Energy bounds for the spin-½ Heisenberg chain with bonds from the substitution A → AAAB, B → AA

An infinite chain has spins Sₙ of length ½ (ħ = 1). A bond of type A adds Sₙ·Sₙ₊₁ to H, and one of type B adds 0.25 Sₙ·Sₙ₊₁. The letters are those of the infinite word that A → AAAB, B → AA generates. Bound the ground-state energy per site, e.

Bounds are rounded outwards (lower ones down, upper ones up). Gaps come from the printed bounds.

The word begins AAABAAABAAABAAAAABAAABAA. The letter counts transform by [[3, 2], [1, 0]], with leading eigenvalue (3 + √17)/2, so A and B have frequencies (−1 + √17)/4 and (5 − √17)/4. Counting longer words in the substituted ones gives theirs likewise. Share each term equally among the windows of three spins that hold it. H is the sum of the windows' operators, so e is at least the mean of their lowest levels.

bonds | frequency | operator | lowest level
AA | (−3 + √17)/2 | 0.5 S₁·S₂ + 0.5 S₂·S₃ | −0.5
AB | (5 − √17)/4 | 0.5 S₁·S₂ + 0.125 S₂·S₃ | −(5 + 2√13)/32 ≈ −0.3816
BA | (5 − √17)/4 | 0.125 S₁·S₂ + 0.5 S₂·S₃ | −(5 + 2√13)/32 ≈ −0.3816

So e ≥ −0.4481.

On four spins equal shares give −0.4604. Shares may depend on the word, if they still add up along the chain. These optimized and rounded ones do better:

bonds | frequency | operator | lowest level
AAA | (−11 + 3√17)/4 | 0.3 S₁·S₂ + 0.4 S₂·S₃ + 0.3 S₃·S₄ | −(5 + 2√7)/20 ≈ −0.5146
AAB | (5 − √17)/4 | 0.3 S₁·S₂ + 0.6 S₂·S₃ + 0.05 S₃·S₄ | −(19 + 2√109)/80 ≈ −0.4985
ABA | (5 − √17)/4 | 0.1 S₁·S₂ + 0.2 S₂·S₃ + 0.1 S₃·S₄ | −0.2
BAA | (5 − √17)/4 | 0.6 S₂·S₃ + 0.3 S₃·S₄ | −(9 + 6√3)/40 ≈ −0.4848

So e ≥ −0.4356.

On five spins equal shares give −0.4312. These optimized and rounded ones do better:

bonds | frequency | operator | lowest level
AAAA | −4 + √17 | 0.2 S₁·S₂ + 0.3 S₂·S₃ + 0.3 S₃·S₄ + 0.2 S₄·S₅ | −0.4692
AAAB | (5 − √17)/4 | 0.2 S₁·S₂ + 0.5 S₂·S₃ + 0.8 S₃·S₄ + 0.15 S₄·S₅ | −0.8184
AABA | (5 − √17)/4 | 0 | 0
ABAA | (5 − √17)/4 | 0 | 0
BAAA | (5 − √17)/4 | 0.1 S₁·S₂ + 0.8 S₂·S₃ + 0.5 S₃·S₄ + 0.2 S₄·S₅ | −0.8124

So e ≥ −0.4153.

From above, cut the chain into blocks in symmetrized ground states, so that cut bonds average to zero. For example, open blocks have ground energies −0.750 for A, −0.188 for B, −1.616 for AAA, −1.135 for AAB and −1.506 for ABA. Optimized cuts give e ≤ −0.37499 for blocks of up to 2 spins, −0.400 for 4, −0.4082 for 6, −0.4088 for 8, −0.4091 for 10, −0.4091 for 12 and −0.4093 for 14. With up to six, the main blocks are AAA (63% of the spins) and AAAAA (37%). After 5 substitutions A and B become blocks of 634 and 356 spins that tile the chain with the frequencies of A and B. On them, matrix-product states of bond dimension 16 have energies of at most −259.90 and −145.82, so the mean energy over the mean length gives e ≤ −0.40989.

In the optimized lower bounds below, each window may pass to the next any operator on their common spins, which can beat the shares printed above. A gap is the distance to −0.40989, as a fraction of |e| ≈ 0.40989.

spins | words | equal shares | gap | optimized | gap | time
3 | 3 | −0.4481 | 9.3% | −0.4481 | 9.3% | 0.1 s
4 | 4 | −0.4604 | 12% | −0.434 | 5.9% | 0.2 s
5 | 5 | −0.4312 | 5.2% | −0.4149 | 1.2% | 0.3 s
6 | 7 | −0.434 | 5.9% | −0.4133 | 0.83% | 0.7 s
7 | 8 | −0.425 | 3.7% | −0.41072 | 0.20% | 1 s
8 | 9 | −0.425 | 3.7% | −0.41065 | 0.19% | 4 s

Hence −0.41065 ≤ e ≤ −0.40989. The lower bound comes from the optimized windows of eight spins in this table, by a separate certificate that is not printed.